Closed-form bounds for a C₂₂H₁₆ non-Kekulé diradical with four hexagons in the Hubbard model

The molecule is C₂₂H₁₆, with the SMILES [CH2]c1ccc2cc3c([CH]c4ccccc4)cccc3cc2c1. Its 22 carbons, numbered in that order, have one π orbital each, and the 25 bonds are 1–2–…–15, 16–17–…–22, 2–22, 5–21, 7–19, 8–16 and 10–15. The Hamiltonian is H = −t Σ hᵢⱼ + U Σ nᵢ↑nᵢ↓, where hᵢⱼ = Σσ (c†ᵢσ cⱼσ + h.c.) hops along a bond. Here t = 1 and U = 3, so energies are in units of t.

We bracket E₀, the lowest energy of this finite lattice model with 22 π electrons, from the bond graph and its spectrum. Working figures are rounded, while bounds come from interval arithmetic.

Bounds are rounded outwards (lower ones down, upper ones up), and working figures to the nearest. Gaps and percentages come from the printed bounds.

The graph is bipartite, with the 12 atoms 1, 3, 5, 7, 9, 11, 13, 15, 16, 18, 20 and 22 on one sublattice and 10 on the other, so by Lieb's theorem the ground state has spin 1. Its adjacency matrix A has two zero eigenvalues, and the others are ±x, where y = x² solves y¹⁰ − 25y⁹ + 265y⁸ − … + 434 = 0. So x = 2.4631, 2.1921, 2.0345, 1.6038, 1.5090, 1.2684, 1.1030, 1 (twice) and 0.5601. Dropping the repulsion gives E₀ ≥ −2Σx ≥ −29.469.

Langer and Mattis's bound splits H − 16.5 by spin, into two copies of Tσ + 0.75Σsᵢ(nᵢσ − ½), where Tσ is one spin's hopping and sᵢ = 2nᵢ,−σ − 1 = ±1 is conserved. With s the diagonal matrix of those signs, each is at least −½tr√(A² + 0.5625 − 0.75(As + sA)). Changing sign on one sublattice reverses only the last term, so by concavity it can be dropped:
E₀ ≥ 16.5 − tr√(A² + 0.5625) ≈ 16.5 − 2(2.5748 + 2.3169 + 2.1683 + 1.7705 + 1.6851 + 1.4735 + 1.3338 + 2×1.2500 + 0.9361) − 2×0.75 = −18.5180, and the certified bound is E₀ ≥ −18.519.

Counting closed walks avoids the eigenvalues. From tr A² = 50, Jensen's inequality gives E₀ ≥ 16.5 − 22√(25/11 + 0.5625) ≥ −20.544. The graph has 25 bonds, 35 two-bond paths, 47 three-bond paths, seven three-armed stars and four 6-cycles, so tr A⁴ = 2×25 + 4×35 = 190 and tr A⁶ = 2×25 + 12×35 + 6×47 + 12×7 + 12×4 = 884. The Gauss rule with these moments of y = x² has nodes at the roots of 140y² − 829y + 675, 0.9747 and 4.9468, with weights 14.8105 and 7.1895. It can only overestimate √(y + 0.5625), whose fourth derivative is negative, so E₀ ≥ −18.738, which recovers 89% of the 2.025 that Jensen lost.

For upper bounds, let the two spins fill the negative levels of −A with opposite staggered potentials ±Δ. At Δ = 0.9, with ω = √(x² + Δ²), each eigenvalue ±x contributes −x²/ω to the hopping energy and Δ/ω to the total staggered moment.

x | eigenvalues | ω | x²/ω | Δ/ω
2.4631 | 2 | 2.6224 | 2.3135 | 0.3432
2.1921 | 2 | 2.3697 | 2.0278 | 0.3798
2.0345 | 2 | 2.2247 | 1.8606 | 0.4045
1.6038 | 2 | 1.8391 | 1.3986 | 0.4894
1.5090 | 2 | 1.7570 | 1.2960 | 0.5122
1.2684 | 2 | 1.5553 | 1.0344 | 0.5787
1.1030 | 2 | 1.4236 | 0.8546 | 0.6322
1.0000 | 4 | 1.3454 | 0.7433 | 0.6689
0.5601 | 2 | 1.0601 | 0.2959 | 0.8490
0.0000 | 2 | 0.9000 | 0.0000 | 1.0000

The hopping energy is −25.1360, and the moment per atom is m = 0.59335. Each atom's double occupancy is (1 − mᵢ²)/4, and uneven moments only lower the total, so this spin-density wave's repulsion is at most 16.5(1 − m²) ≈ 10.6909, and E₀ ≤ −14.445. A self-consistent unrestricted determinant reaches −14.541, with |n↑ − n↓| = 0.82 (1), 0.67 (9), 0.64 (22), 0.63 (20), 0.62 (6), 0.61 (3, 18), 0.60 (4, 16), 0.59 (11, 15), 0.57 (13, 17), 0.56 (12, 14), 0.49 (8), 0.48 (2, 7) and 0.47 (5, 10, 19, 21) on the atoms in brackets.

A product of singlets puts the six-electron ground state on the hexagons {2, 3, 4, 5, 21, 22}, {7, 8, 16, 17, 18, 19} and {10, 11, 12, 13, 14, 15} (at most −4.4333 each), and leaves one electron on each of atoms 1, 6, 9 and 20. The other seven bonds average to zero, so E₀ ≤ −13.299.

With the unrestricted determinant, −18.519 ≤ E₀ ≤ −14.541, a gap of 27% of that state's binding energy from separate atoms. Redoing the closed-form constructions at other U gives:

U | E₀ ≥ | ≤ spin-density wave | ≤ product of singlets | gap to the best of these
0.5 | −27.095 | −26.742 | −21.825 | 1.3%
1 | −24.967 | −24.037 | −19.803 | 3.9%
2 | −21.376 | −18.790 | −16.228 | 14%
4 | −16.228 | −11.473 | −11.006 | 41%
8 | −10.528 | −6.106 | −6.144 | 71%
16 | −5.925 | −3.106 | −3.180 | 86%